How strongly is ⁶⁴Zn–²⁰Ne bound?

Let ρ = r/(4.2 Å) > 0 be the scaled separation in ⁶⁴Zn–²⁰Ne, and u = 1/ρ. At rotational quantum number J, in cm⁻¹,

H = −B d²/dρ² + BJ(J + 1)u² + V, B = 0.06275, V = −7u⁶ − 126.6u⁸ + 146.4u¹⁰ − 36.6u¹² + 3.9u¹⁴.

B belongs to the reduced mass 15.23 daltons. V was fitted to counterpoise-corrected CCSD(T) energies in a diffuse triple-zeta basis from 3.8 to 8.5 Å (rms error 0.9% of the depth), so its coefficients are not the true long-range constants. The rounded numbers define H, whose continuum starts at 0.

Bound the lowest energy E at J = 0, and find the highest J at which H has a negative eigenvalue. All claims are about this model, not about experiment.

Bounds, including the tabulated min U and any figure marked "at least" or "at most", are rounded outwards (lower ones down, upper ones up). The percentages below come from the printed numbers.

V is lowest at u = 0.9845 (r = 4.266 Å), so E ≥ −20.084. The harmonic quantum there is 12.99. For any W(u), H = B(−d/dρ + W)(d/dρ + W) + U at J = 0, with U = V − 0.06275(W² + u² dW/du), so E ≥ min U. The wall 3.9u¹⁴ keeps U bounded below only if W has degree at most 7, with a top coefficient of at most 7.89 in size. With a constant and one power, the bounds and their slack (the distance to the best upper bound below, −14.15785) are:

W | min U | slack/zero-point energy (5.93)
17 − 18u | −19.1 | 83%
16.9 − 19u² | −18.0 | 65%
16.4 − 19u³ | −17.0 | 48%
15.9 − 19u⁴ | −16.0 | 31%
15.4 − 19.7u⁵ | −14.96 | 14%
9 − 10.7u⁶ | −16.8 | 45%
4 − 4.5u⁷ | −18.5 | 73%

The best of these has U ≈ −14.8818 + 38.0742u⁵ − 0.8191u⁶ − 126.6000u⁸ + 122.0474u¹⁰ − 36.6000u¹² + 3.9000u¹⁴, with minima −14.882 at u = 0 and −14.958 at u = 0.98. Each row below adds the power for which the search found the highest bound (the time is for its last solution alone):

added | W | min U | slack | time
u | 12.833 + 5.5u − 22.8u⁵ | −14.44 | 4.8% | 300 ms
u⁷ | 5.4394 + 16.7293u − 28.6819u⁵ + 1.6151u⁷ | −14.1672 | 0.16% | 500 ms
u⁴ | 15.020523 − 1.39609u + 32.48783u⁴ − 56.50545u⁵ + 5.4912u⁷ | −14.15813 | 0.0047% | 200 ms

From above, ρ^101 exp(−95.1ρ) has ⟨uⁿ⟩ = 190.2ⁿ(202 − n)!/202!. Its kinetic energy is 2.823 and ⟨V⟩ = −5.258 − 90.005 + 100.562 − 24.801 + 2.662, so E ≤ −14.01. With the same exponential, Ritz's method gives −14.1516 with ρ^100 to ρ^103, −14.15780 with ρ^98 to ρ^107 and −14.15785 with ρ^91 to ρ^120. The dissociation energy of ⁶⁴Zn–²⁰Ne thus lies in [14.15785, 14.15813] cm⁻¹, at least 70.4% of the well's depth. The harmonic level, min V plus half the quantum or −13.589, is too high by at least 0.56.

Rotation unbinds the pair once 0.06275J(J + 1) + U/u² ≥ 0 everywhere. With W = 0, V/u² ≥ −21.448, which rules out J ≥ 18. With W = 15.98u − 23u⁵,

U/u² ≈ −17.0266 + 46.3425u⁴ − 126.6000u⁶ + 113.2053u⁸ − 36.6000u¹⁰ + 3.9000u¹² ≥ −17.0472,

and 0.06275·16·17 = 17.068 rules out J ≥ 16. At J = 15, 60 powers of ρ give an energy of at most −1.20. So the last bound rotational level of ⁶⁴Zn–²⁰Ne has J = 15.

Gaps and ratios use the printed bounds unless stated. Intermediate decimals and uncertified values are each rounded from full precision, but the harmonic level uses the printed min V and quantum. The final lower bound is that of the W with 5 adjustable terms.